Boundary terms in a cluster bound for the t–J model on the square-octagon lattice at n = 3/4

Spin-½ electrons move on an infinite two-dimensional lattice with sites A, B, C and D in each cell, and the operators c are projected so that no site is doubly occupied. Each cell's bonds, with the far end's cell offset in brackets, are of two types:
  α (in squares): A–B, A–D, B–C, C–D, with t = 1, J = 0.4
  β (between squares): A–C(1,0), B–D(0,1), with t = 1.5, J = 0.9
Each site has three bonds.

  H = Σ_bonds [−t T_ij + J(S_i·S_j − (1/4) n_i n_j)],

with T_ij = Σ_σ (c†_iσ c_jσ + h.c.), n_i = n_i↑ + n_i↓ and S_i the spin at i. There are n = 3/4 electrons per site, or 3 per cell, and e is the ground-state energy per site.

Take the cluster A01 B10 A11 B11 C11 D11 D12, with sites numbered 1 to 7 in that order. Sites are named by position, so B10 is site B of cell (1,0). Which equalities between the means of equivalent operators raise its lower bound on e most, once the weights of H's own terms are optimized?

Bounds are rounded outwards (lower ones down, upper ones up). Gaps and percentages come from the printed numbers.

Averaging a ground state over the lattice's symmetries keeps its energy and gives equivalent terms equal means. All sites are equivalent. So if a cluster operator h has the same total coefficient, for each type of term, as one cell of H − μ Σ n_i, then 4e − 3μ = ⟨h⟩, which is at least the lowest level λ of h over all sectors of particle number and Sᶻ. Each bound has its own best μ, and a cluster's means refer to a mixture of the lowest states of h with the right density. The cluster has the bonds α 34 36 45 56, β 15 26 47. Equal weights give
  h = −(T_15 + T_26 + T_34 + T_36 + T_45 + T_47 + T_56) + 0.4(S_3·S_4 + S_3·S_6 + S_4·S_5 + S_5·S_6) − 0.1(n_3 n_4 + n_3 n_6 + n_4 n_5 + n_5 n_6) + 0.6(S_1·S_5 + S_2·S_6 + S_4·S_7) − 0.15(n_1 n_5 + n_2 n_6 + n_4 n_7) − μ[(4/7)(n_1 + n_2 + n_3 + n_4 + n_5 + n_6 + n_7)],
and e ≥ −1.05843 at μ ≈ 1.17. The largest sector has 210 states. Some of the means that should agree are (uncertified)
  T_34 0.535, T_45 0.431;
  S_3·S_4 −0.100, S_4·S_5 −0.062;
  n_3 n_4 0.372, n_4 n_5 0.409;
  T_15 0.440, T_26 0.393;
  S_1·S_5 −0.263, S_2·S_6 −0.326;
  n_1 n_5 0.513, n_2 n_6 0.554;
  n_1 0.840, n_2 0.869, n_3 0.649, n_4 0.679, n_5 0.666.
The optimized weights, at μ = 1.19, round to
  h = −1.49(T_34 + T_36)/2 − 2.51(T_45 + T_56)/2 − 1.17 T_15 − 1.83(T_26 + T_47)/2 + 0.56(S_3·S_4 + S_3·S_6)/2 + 1.04(S_4·S_5 + S_5·S_6)/2 + 0.73 S_1·S_5 + 1.07(S_2·S_6 + S_4·S_7)/2 − 0.31(n_3 n_4 + n_3 n_6)/2 − 0.09(n_4 n_5 + n_5 n_6)/2 − 0.16 n_1 n_5 − 0.29(n_2 n_6 + n_4 n_7)/2 − 0.32 n_1 − 0.36(n_2 + n_7)/2 − 0.41 n_3 − 2.14(n_4 + n_6)/2 − 1.53 n_5.
With 0, 1, 2, … electrons the lowest levels are about 0.00, −3.59, −5.85, −6.85, −7.46, −7.635, −7.635, −7.13. The proved minimum gives e ≥ [−7.63478 + 1.19 × 3]/4 ≥ −1.01620. A separate certificate, not shown, has less rounded coefficients, and its own minimum over all particle numbers gives −1.01619.

Upper bounds come from trial states. Uncorrelated sites, filled at random, have energy −153/1280. A Fermi sea with one fixed spin direction on each site in a tripled cell (a net spin of 0.21 per site, densities that differ by up to 0.43 on equivalent sites) gives e ≤ −0.68601. Separate strips holding 11/12 of the bonds, in matrix-product states of bond dimension 120, give e ≤ −0.89100. A gap is the distance from a lower bound to −0.89100, relative to the energy −153/1280 + 0.89100 ≈ 0.77147 gained over the uncorrelated sites.

If operators F and G are equivalent in the lattice, a multiple of F − G may be added to h, and the best one forces ⟨F⟩ = ⟨G⟩. Below, operators are averaged over the permutations generated by (2 7)(4 6). We write S_ij = ½ c†_i σ c_j + h.c. (σ being the Pauli matrices). For the five types of operator whose means disagree most, among simple ones on up to three orbitals, imposing just the most violated relation gives
  n_4 T_37 − n_4 T_57, with mean 0.114: e ≥ −1.01285;
  n_2 T_37 − n_2 T_57, with mean 0.110: e ≥ −1.01351;
  T_23 − T_25, with mean 0.109: e ≥ −1.01348;
  n_4 T_23 − n_4 T_25, with mean 0.096: e ≥ −1.01342;
  n_5 T_23 − n_3 T_25, with mean 0.093: e ≥ −1.01333.
Each step below makes such trials and keeps the best, reoptimizing all coefficients. An arrow is a translation, and ~ another symmetry.
step | F | G | their sites | ⟨F⟩, ⟨G⟩ before | both after | lower bound | its rise as a share of the starting gap
1 | n_4 T_37 | n_4 T_57 | B11 A11 D12 ~ B11 C11 D12 | 0.183, 0.069 | 0.110 | −1.01285 | 2.7%
2 | S_3·S_15 | S_4·S_26 | A11 A01 C11 ~ B11 B10 D11 | 0.036, 0.006 | 0.018 | −1.01119 | 1.3%
3 | n_1 T_24 | n_2 T_13 | A01 B10 B11 ~ B10 A01 A11 | −0.198, −0.236 | −0.214 | −1.01057 | 0.5%
4 | n_2 S_5·S_7 | n_2 S_3·S_7 | B10 C11 D12 ~ B10 A11 D12 | −0.024, −0.038 | −0.028 | −1.01008 | 0.4%
5 | n_2 n_4 n_6 | n_1 n_3 n_5 | B10 B11 D11 ~ A01 A11 C11 | 0.364, 0.350 | 0.361 | −1.00952 | 0.4%
6 | S_5·S_34 | S_4·S_36 | C11 A11 B11 ~ B11 A11 D11 | −0.035, −0.047 | −0.041 | −1.00930 | 0.2%
7 | S_4·S_57 | S_4·S_37 | B11 C11 D12 ~ B11 A11 D12 | −0.179, −0.187 | −0.183 | −1.00899 | 0.2%
8 | S_3·S_25 | S_4·S_16 | A11 B10 C11 ~ B11 A01 D11 | 0.012, 0.004 | 0.006 | −1.00868 | 0.2%
9 | T_14 | T_23 | A01 B11 ~ B10 A11 | 0.160, 0.152 | 0.156 | −1.00853 | 0.1%
10 | n_1 T_23 | n_2 T_14 | A01 B10 A11 ~ B10 A01 B11 | 0.112, 0.104 | 0.106 | −1.00838 | 0.1%
11 | n_1 S_3·S_4 | n_2 S_3·S_4 | A01 A11 B11 ~ B10 A11 B11 | −0.070, −0.074 | −0.073 | −1.00829 | 0.1%
12 | S_2·S_37 | S_2·S_57 | B10 A11 D12 ~ B10 C11 D12 | 0.041, 0.035 | 0.037 | −1.00823 | 0.05%
13 | S_4·S_56 | S_5·S_34 | B11 C11 D11 ~ C11 A11 B11 | −0.038, −0.042 | −0.041 | −1.00815 | 0.1%
14 | S_5·S_12 | S_4·S_17 | C11 A01 B10 ~ B11 A01 D12 | −0.092, −0.096 | −0.094 | −1.00809 | 0.05%

At step 2 the largest mismatch, 0.037 between S_1·S_3 and S_2·S_4, would have gained 0.00099, against 0.00166 for the one kept.

Optimizing the weights of H's terms imposes 10 relations and gives −1.01619. Whole families add to that:
family | more relations | lower bound | share of that gap closed
+ S_k·S_ij | 31 | −1.00809 | 6.5%
+ n_k S_i·S_j | 31 | −1.00857 | 6.1%
+ n_k T_ij | 31 | −1.00887 | 5.8%
+ S_i·S_j | 4 | −1.01152 | 3.7%
+ T_ij | 4 | −1.01235 | 3.1%
+ n_k n_i n_j | 11 | −1.01268 | 2.8%
+ n_i n_j | 4 | −1.01270 | 2.8%
+ the families on up to two orbitals together | 12 | −1.00964 | 5.2%
+ the families on up to three orbitals together | 116 | −1.00788 | 6.6%
The single families' largest mismatches at the optimized weights are S_4·S_57 −0.165 against S_4·S_37 −0.216; n_4 S_1·S_3 0.001 against n_3 S_2·S_4 −0.059; n_4 T_37 0.183 against n_4 T_57 0.069; S_1·S_3 0.021 against S_2·S_4 −0.047; T_23 0.214 against T_25 0.105; n_2 n_5 n_7 0.376 against n_2 n_3 n_7 0.341; n_2 n_5 0.547 against n_2 n_3 0.529.
The last row took 3 s from a warm start, and the 14 chosen relations reach 97% of its gain over their starting point.

The gap 0.11688 of the best bound splits among the terms of H by the difference of their uncertified means:
term | coefficient per site | mean in the bound | in the best trial state | part of the gap
T_ij on α bonds | −1 | 0.376 | 0.270 | 0.106
S_i·S_j on α bonds | 0.4 | −0.106 | −0.087 | 0.008
T_ij on β bonds | −0.75 | 0.454 | 0.451 | 0.002
Three smaller terms, not listed, make up 0.001.

Result: −1.00788 ≤ e ≤ −0.89100, a gap of 15%. The lower bound comes from adding the families on up to three orbitals together, by a separate certificate that is not shown. The best mean-field energy found, −0.68601, is too high by 0.20499 to 0.32187.